Interstitial ordering on the hexagonal lattice of chains, with a hard core, V₅, V₆ and V₆′

The infinite hexagonal lattice of chains consists of the integer points (x, y, z), with metric R² = 3x² + 3xy + 3y² + 2z². Each site has an occupation n = 0 or 1, and H = Σ V nᵢnⱼ, counting each pair once, with couplings labelled by symmetry class. No two particles may form a pair of class 1, 2, 3 or 4. The particles model guest atoms in the octahedral holes of an hcp metal, ignoring any lower symmetry of the host.

class | R² | example | pairs per site
1 | 2 | (0,0,0) to (0,0,1) | 1
2 | 3 | (0,0,0) to (1,0,0) | 3
3 | 5 | (0,0,0) to (1,0,1) | 6
4 | 8 | (0,0,0) to (0,0,2) | 1
5 | 9 | (0,0,0) to (1,1,0) | 3
6 | 11 | (0,0,0) to (1,0,2), Δz = ±2 | 6
6′ | 11 | (0,0,0) to (1,1,1), Δz = ±1 | 6

Bound the least energy per site E₀ at each filling θ from 0 to close packing, for (V₅, V₆, V₆′) = (3, −1, 3), (−2, 2, 1), (10, 9, −8), (3, 3, 1), (3, 2, 2) and (4, 2, 1).

With spatial averages θ = ⟨n⟩ and P = ⟨nᵢnⱼ⟩, the energy per site is E = 3V₅P₅ + 6V₆P₆ + 6V₆′P₆′. An inequality that holds in every state of a small cluster can be averaged over all the cluster's symmetry images. That makes it a linear constraint on these moments in any configuration, periodic or not. Below, a, b, c, … are the values on a cluster's sites, in order, and brackets give the classes of their pairs. Coexisting domains of two structures attain the chord between their points (θ, E). Kanamori's method proves a chord to be E₀ by writing E minus the chord as a sum of nonnegative terms.

For (3, −1, 3), E = 9P₅ − 6P₆ + 18P₆′. A search of periodic cells suggests these structures, with moments (θ, P₅, P₆, P₆′):
I: the empty lattice; (0, 0, 0, 0); E = 0
II: particles only at (0,0,0), with periods (1,0,2), (−1,0,2), (0,2,0) (8-site cell); (1/8, 0, 1/24, 0); E = −1/4
III: particles only where 2x − 2y − z ≡ 0 mod 6 (6-site cell); (1/6, 1/6, 1/12, 0); E = 1

On the 6-site cluster a (0,0,0), b (1,0,0), c (0,1,0), d (1,1,0), e (1,0,2), f (0,1,2) [ab, ac, bc, bd, be, cd, cf, ef excluded; ad in class 5; ae, af, bf, ce, de, df in 6], the integer N = a+b+c+d−e−f has ⟨N⟩ = 2θ and ⟨N²⟩ = 6θ + 2P₅ − 12P₆, so N(N−1) ≥ 0 gives L₁ = 2θ + P₅ − 6P₆ ≥ 0.
Chord I–II is exact, as E + 2θ = L₁ + 8P₅ + 18P₆′ ≥ 0.
On the 8-site cluster a (0,0,0), b (1,0,0), c (0,1,0), d (1,1,0), e (0,0,1), f (1,0,1), g (0,1,1), k (1,1,1) [ab, ac, ae, af, ag, bc, bd, be, bf, bg, bk, cd, ce, cf, cg, ck, df, dg, dk, ef, eg, fg, fk, gk excluded; ad, ek in 5; ak, de in 6′], N = a+b+c+d+e+f+g+k has ⟨N⟩ = 8θ and ⟨N²⟩ = 8θ + 4P₅ + 4P₆′, so (N−1)(N−2) ≥ 0 gives L₂ = 1 − 8θ + 2P₅ + 2P₆′ ≥ 0.
Chord II–III is exact, as E − (30θ − 4) = L₁ + 4L₂ + 10P₆′ ≥ 0.
On a (0,0,−1), b (0,0,0), c (1,1,0), d (0,0,1) [ab, ad, bd excluded; bc in 5; ac, cd in 6′], N = a+b−c+d has ⟨N⟩ = 2θ and ⟨N²⟩ = 4θ − 2P₅ − 4P₆′, so N(N−1) ≥ 0 gives L₃ = θ − P₅ − 2P₆′ ≥ 0.
Also 1/6 − θ = (1/6)L₂ + (1/3)L₃ + (1/3)P₆′, so III is close-packed.

So at chemical potential μ the ground state has θ = 1/8 for −2 < μ < 30. A linear program at fixed θ also bounds E₀, starting from the range that the one-site moment leaves each term alone (Fréchet's inequalities). The table gives its bound at the θ of II and III as larger clusters are admitted, and the worst gap there, relative to |E| = 1 of III.

θ | 1/8 | 1/6 | gap
each term alone (Fréchet) | −3/4 | −1 | 200%
plus L on ≤ 4 sites | −3/4 | −1 | 200%
plus L on ≤ 6 sites | −1/4 | −1/3 | 133%
plus L on ≤ 8 sites | −1/4 | 1 | 0

For (−2, 2, 1), E = −6P₅ + 12P₆ + 6P₆′. The candidates are:
I: θ = 0, E = 0
IV: particles only at (0,0,0), with periods (1,1,0), (−1,2,0), (0,0,3) (9-site cell); (1/9, 1/9, 0, 0); E = −2/3
III: θ = 1/6, E = 0

Chord I–IV is exact, as E + 6θ = 6L₃ + 12P₆ + 18P₆′ ≥ 0.
On a (0,0,0), b (1,0,0), c (0,1,0), d (0,0,1), e (1,0,1), f (0,1,1), g (0,0,2), k (1,0,2), l (0,1,2) [ab, ac, ad, ae, af, ag, bc, bd, be, bf, bk, cd, ce, cf, cl, de, df, dg, dk, dl, ef, eg, ek, el, fg, fk, fl, gk, gl, kl excluded; ak, al, bg, bl, cg, ck in 6], N = a+b+c+d+e+f+g+k+l has ⟨N⟩ = 9θ and ⟨N²⟩ = 9θ + 12P₆, so (N−1)(N−2) ≥ 0 gives L₄ = 1 − 9θ + 6P₆ ≥ 0.
Chord IV–III is exact, as E − (12θ − 2) = 6L₃ + 2L₄ + 18P₆′ ≥ 0.
So θ = 1/9 for −6 < μ < 12.

For (10, 9, −8), E = 30P₅ + 54P₆ − 48P₆′. The candidates are:
I: θ = 0, E = 0
V: particles only at (0,0,0), with periods (2,−1,−1), (1,1,1), (1,−2,1) (9-site cell); (1/9, 0, 0, 1/18); E = −8/3
VI: particles only where 3x − y + 2z ≡ 0 mod 7 (7-site cell); (1/7, 1/21, 1/21, 1/21); E = 12/7
III: θ = 1/6, E = 19/2

Chord I–V is exact, as E + 24θ = 24L₃ + 54P₅ + 54P₆ ≥ 0.
On a (0,0,0), b (1,0,0), c (0,1,0), d (0,0,1), e (1,0,1), f (0,1,1), g (1,1,1), k (0,0,2), l (1,0,2), m (0,1,2) [ab, ac, ad, ae, af, ak, bc, bd, be, bf, bg, bl, cd, ce, cf, cg, cm, de, df, dk, dl, dm, ef, eg, ek, el, em, fg, fk, fl, fm, gl, gm, kl, km, lm excluded; dg in 5; al, am, bk, bm, ck, cl in 6; ag, gk in 6′], N = a+b+c+d+e+f+g+k+l+m has ⟨N⟩ = 10θ and ⟨N²⟩ = 10θ + 2P₅ + 12P₆ + 4P₆′, so (N−1)(N−2) ≥ 0 gives L₅ = 1 − 10θ + P₅ + 6P₆ + 2P₆′ ≥ 0.
On a (0,0,0), b (1,0,0), c (0,1,0), d (1,1,0), e (2,−1,1), f (0,0,1), g (1,1,1), k (−1,2,1), l (0,0,2), m (1,0,2), o (0,1,2), p (1,1,2), add these lines, whose means follow the arrows:
  a + d + e + k + l + p → 6θ
  ad + lp → 2P₅
  −(am + ao + bl + bp + cl + cp + dm + do) → −8P₆
  −(ae + ag + ak + de + df + dk + el + ep + fp + gl + kl + kp) → −12P₆′
Over 98 allowed states the least sum is 0, so L₆ = 3θ + P₅ − 4P₆ − 6P₆′ ≥ 0.
Chord V–VI is exact, as E − (138θ − 18) = (3/2)L₄ + (33/2)L₅ + (27/2)L₆ ≥ 0.
On the tetrahedron a (1,0,0), b (0,1,0), c (0,0,1), d (1,1,2) [ab, ac, bc excluded; ad, bd in 6; cd in 6′], N = a+b+c−d has ⟨N⟩ = 2θ and ⟨N²⟩ = 4θ − 4P₆ − 2P₆′, so N(N−1) ≥ 0 gives L₇ = θ − 2P₆ − P₆′ ≥ 0.
Chord VI–III is exact, as E − (327θ − 45) = 15L₄ + 30L₅ + 108L₇ ≥ 0.
So θ = 1/9 for −24 < μ < 138 and θ = 1/7 for 138 < μ < 327.

For (3, 3, 1), E = 9P₅ + 18P₆ + 6P₆′. The candidates are:
I: θ = 0, E = 0
VII: particles only at (0,0,0), with periods (2,0,0), (0,2,0), (0,0,3) (12-site cell); (1/12, 0, 0, 0); E = 0
V: θ = 1/9, E = 1/3
II: θ = 1/8, E = 3/4
VI: θ = 1/7, E = 11/7
III: θ = 1/6, E = 3

Chord I–VII is exact, as E = 9P₅ + 18P₆ + 6P₆′ ≥ 0.
On a (1,−1,0), b (0,0,0), c (1,0,0), d (2,0,0), e (0,1,0), f (1,1,0), g (0,0,1), k (1,0,1), l (0,1,1), m (1,1,1), o (1,−1,2), p (0,0,2), r (1,0,2), s (2,0,2), t (0,1,2), u (1,1,2), add:
  −(b + c + e + f + g + k + l + m + p + r + t + u) → −12θ
  ae + bf + de + gm + ot + pu + st → 7P₅
  ap + bo + br + bt + cp + ct + cu + du + ep + er + eu + fr + fs + ft → 14P₆
  bm + fg + gu + lo + ls + mp → 6P₆′
  bu + fp − (as + do) → 0, in a further class 9, with R² = 17
Over 150 allowed states the least sum is −1, so L₈ = 1 − 12θ + 7P₅ + 14P₆ + 6P₆′ ≥ 0.
Chord VII–V is exact, as E − (12θ − 1) = L₈ + 2P₅ + 4P₆ ≥ 0.
Chord V–II is exact, as E − (30θ − 3) = 3L₅ + 6P₅ ≥ 0.
On a (0,0,−1), b (1,0,−1), c (0,1,−1), d (1,1,−1), e (1,−1,0), f (2,−1,0), g (0,0,0), k (1,0,0), l (2,0,0), m (−1,1,0), o (0,1,0), p (1,1,0), r (0,2,0), s (0,0,1), t (1,0,1), u (0,1,1), v (1,1,1), add:
  4f − (e + l + m + r) − 2(a + b + d + s + t + v) − 4(c + g + k + o + p + u) → −36θ
  4gp + 2(ad + sv) + eo + km + kr + lo − 2(fg + fp) → 8P₅
  2(au + bu + cs + ct + cv + du) → 12P₆
  2(ap + dg + gv + ps) + ce + cl + eu + lu − 2(af + df + fs + fv) → 4P₆′
  ep + gl + gr + mp − 4fo → 0, in a further class 7, with R² = 12
  ar + dm + mv + rs − 2(cf + fu) → 0, in a further class 8, with R² = 14
Over 129 allowed states the least sum is −4, so L₉ = 1 − 9θ + 2P₅ + 3P₆ + P₆′ ≥ 0.
Chord II–VI is exact, as E − (46θ − 5) = L₅ + 4L₉ ≥ 0.
On a (1,0,−1), b (0,1,−1), c (1,1,−1), d (0,0,0), e (1,0,0), f (2,0,0), g (0,1,0), k (1,1,0), l (0,2,0), m (0,0,1), o (1,0,1), p (2,0,1), r (0,1,1), s (1,1,1), t (0,2,1), u (1,0,2), v (0,1,2), w (1,1,2), add:
  −2(e + g + k + o + r + s) → −12θ
  dk + el + fg + ms + ot + pr → 6P₅
  −(am + ap + bm + bt + cp + ct + du + dv + fu + fw + lv + lw) → −12P₆
Over 174 allowed states the least sum is −2, so L₁₀ = 1 − 6θ + 3P₅ − 6P₆ ≥ 0.
Chord VI–III is exact, as E − (60θ − 7) = 2L₄ + 3L₅ + 2L₁₀ ≥ 0.
So θ = 1/12 for 0 < μ < 12, θ = 1/9 for 12 < μ < 30, θ = 1/8 for 30 < μ < 46 and θ = 1/7 for 46 < μ < 60.

For (3, 2, 2), E = 9P₅ + 12P₆ + 12P₆′. The candidates are:
I: θ = 0, E = 0
VII: θ = 1/12, E = 0
II: θ = 1/8, E = 1/2
III: θ = 1/6, E = 5/2

Chord I–VII is exact, as E = 9P₅ + 12P₆ + 12P₆′ ≥ 0.
On a (1,0,0), b (2,0,0), c (0,1,0), d (1,1,0), e (2,1,0), f (0,2,0), g (1,2,0), k (1,0,1), l (2,0,1), m (0,1,1), o (1,1,1), p (2,1,1), r (0,2,1), s (1,2,1), t (1,0,2), u (2,0,2), v (0,1,2), w (1,1,2), β (2,1,2), γ (0,2,2), ζ (1,2,2), add:
  −6(a + b + c + e + f + g + k + l + m + p + r + s + t + u + v + β + γ + ζ) − 12(d + o + w) → −144θ
  6(ae + af + bc + bg + cg + ef + tβ + tγ + uv + uζ + vζ + βγ) + 2(kp + kr + lm + ls + ms + pr) → 84P₅
  6(au + av + aw + bt + bw + bβ + ct + cw + cγ + dt + du + dv + dβ + dγ + dζ + eu + ew + eζ + fv + fw + fζ + gw + gβ + gγ) → 144P₆
  3(ap + ar + bm + bs + cl + cs + ek + er + fk + fp + gl + gm + kβ + kγ + lv + lζ + mu + mζ + pt + pγ + rt + rβ + su + sv) → 72P₆′
Over 361 allowed states the least sum is −12, so L₁₁ = 1 − 12θ + 7P₅ + 12P₆ + 6P₆′ ≥ 0.
Chord VII–II is exact, as E − (12θ − 1) = L₁₁ + 2P₅ + 6P₆′ ≥ 0.
Chord II–III is exact, as E − (48θ − 11/2) = (7/2)L₂ + 2L₅ + P₆′ ≥ 0.
So θ = 1/12 for 0 < μ < 12 and θ = 1/8 for 12 < μ < 48.

For (4, 2, 1), E = 12P₅ + 12P₆ + 6P₆′. The candidates are:
I: θ = 0, E = 0
VII: θ = 1/12, E = 0
II: θ = 1/8, E = 1/2
VI: θ = 1/7, E = 10/7
III: θ = 1/6, E = 3

Chord I–VII is exact, as E = 12P₅ + 12P₆ + 6P₆′ ≥ 0.
Chord VII–II is exact, as E − (12θ − 1) = L₁₁ + 5P₅ ≥ 0.
Chord II–VI is exact, as E − (52θ − 6) = L₅ + 4L₉ + L₁₀ ≥ 0.
Chord VI–III is exact, as E − (66θ − 8) = 2L₄ + 3L₅ + 3L₁₀ ≥ 0.
So θ = 1/12 for 0 < μ < 12, θ = 1/8 for 12 < μ < 52 and θ = 1/7 for 52 < μ < 66.

The searches whose results were kept took 1 s, with candidate clusters and inequalities already listed.